A Landau-level droplet of nine bosons at L = 29 with Coulomb repulsion: bounds from smaller clusters

Nine bosons in the plane are restricted to one Landau level, with orbitals of angular momentum 0, 1, 2, … and total angular momentum L = 29, which leaves 2,592 states. A pair of relative angular momentum m (even) has the energy V_m = (2m − 1)!!/(2m)!!, which is 1/r in the lowest level, scaled. Bound the least interaction energy E.

Bounds are rounded outwards (lower ones down, upper ones up), the certificate's constant down, and the first term of each S(x) up. Gaps come from the printed numbers.

The energy is Σ V_m n_m, where n_m ≥ 0 is the mean number of pairs with that m, so conditions on the n_m bound it from below. The m of the 36 pairs sum to 9/2 times the part of L that isn't in the centre of mass, so Σ m n_m ≤ 9·29/2 = 130.5, a mean m ≤ 29/8. The optimum, on the convex hull of V_m, is n₂ = 6.75 and n₄ = 29.25, with V₂ = 3/8 and V₄ = 35/128, so E ≥ 6.75·(3/8) + 29.25·(35/128) → 10.52.

The guiding-centre structure factor at wave number √x is a mean square. Averaged over directions, that says S(x) = 4.5 exp(x/2) + Σ n_m L_m(x) ≥ 0, with Laguerre's L_m. With the first term rounded up, that optimum has S(1) ≈ 7.42 + 6.75·(−0.500) + 29.25·(−0.625) ≈ −14.2. Imposing it at 19 points up to x = 5 gives 13.28, at n₀ ≈ 2.93, n₂ ≈ 20.90, n₆ ≈ 4.33 and n₈ ≈ 7.84 (rounded afterwards). The rounded certificate is V_m ≥ 0.6749 − 0.0645 m + 0.302 L_m(1) + 0.0228 L_m(2.5) for m = 0, 2, …, 28, so E ≥ 36·0.6749 − 0.0645·130.5 − 0.302·7.42 − 0.0228·15.71 ≥ 13.28.

Clusters give another bound. Let e_k(M) be the least energy of k particles with angular momentum M. Any k of the nine have the same energy per pair as the whole, and a mean internal M ≤ 29(k − 1)/8, so the lower convex hull of e_k over all M ≤ 29 bounds that energy. Only M near the mean are listed, but the hull also takes in the others, bounded by diagonalization or by the hull for k − 1.
k = 3, mean M ≤ 29/4: for M = 3 to 12, e₃ ≥ 1.5937, 1.5937, 1.5395, 0.9897, 0.9897, 0.9259, 0.8102, 0.8102, 0.7854, 0.6984. The hull rests on M = 6 and 9, so E ≥ (36/3)·[(7/12)·0.9897 + (5/12)·0.8102] ≥ 10.97.
k = 4, mean M ≤ 87/8: for M = 6 to 15, e₄ ≥ 2.9901, 2.8753, 2.4446, 2.4446, 2.3707, 2.3125, 1.8092, 1.8092, 1.7522, 1.672. The hull rests on M = 8 and 12, so E ≥ (36/6)·[(9/32)·2.4446 + (23/32)·1.8092] ≥ 11.92.
k = 5, mean M ≤ 29/2: for M = 10 to 19, e₅ ≥ 4.5121, 4.5121, 4.048, 4.0299, 3.8939, 3.4908, 3.4728, 3.4164, 3.3452, 3.2743. The hull rests on M = 12 and 15, so E ≥ (36/10)·[(1/6)·4.048 + (5/6)·3.4908] ≥ 12.90.
k = 6, mean M ≤ 145/8: for M = 14 to 23, e₆ ≥ 6.632, 6.2516, 6.1645, 6.0656, 5.7371, 5.728, 5.272, 5.268, 5.2108, 5.0784. The hull rests on M = 15 and 20, so E ≥ (36/15)·[(3/8)·6.2516 + (5/8)·5.272] ≥ 13.53.
k = 7, mean M ≤ 87/4: for M = 17 to 26, e₇ ≥ 9.428, 8.977, 8.8629, 8.5519, 8.4462, 8.1298, 8.0105, 7.654, 7.5814, 7.5429. The hull rests on M = 18 and 24, so E ≥ (36/21)·[(3/8)·8.977 + (5/8)·7.654] ≥ 13.97.

From above, the best single configuration, in the orbitals 0³ 4⁵ 9¹ (exponents are occupations), has n₀, n₂, …, n₁₄ ≈ 8.49, 13.64, 5.78, 3.21, 2.89, 0.31, 1.68, 0 and, from all its unrounded n_m, E ≤ 16.81. Diagonalization gives 5.49, 14.39, 6.38, 4.54, 2.58, 1.71, 0.81, 0.10 and E ≤ 14.61.
bound | largest matrix | E ≥ | gap/14.61 | time
pairs | 1 | 10.52 | 28% | –
pairs and S(x) | 1 | 13.28 | 9.1% | 5 ms
k = 3 | 19 | 10.97 | 25% | 7 ms
k = 4 | 54 | 11.92 | 18% | 8 ms
k = 5 | 192 | 12.90 | 12% | 20 ms
k = 6 | 931 | 13.53 | 7.4% | 0.5 s
k = 7 | 1579 | 13.97 | 4.4% | 2 s

For L = 26 to 31, the best of these methods, rerun at each L (reaching k = 8, 8, 7, 7, 6 and 6, with clusters capped at 1,600 states), put E in [15.08, 15.46], [14.76, 15.09], [14.25, 14.70], [13.97, 14.61], [13.24, 14.34], [12.94, 14.19]. So it falls strictly on reaching L = 28, where the lowest state can't be a centre-of-mass excitation.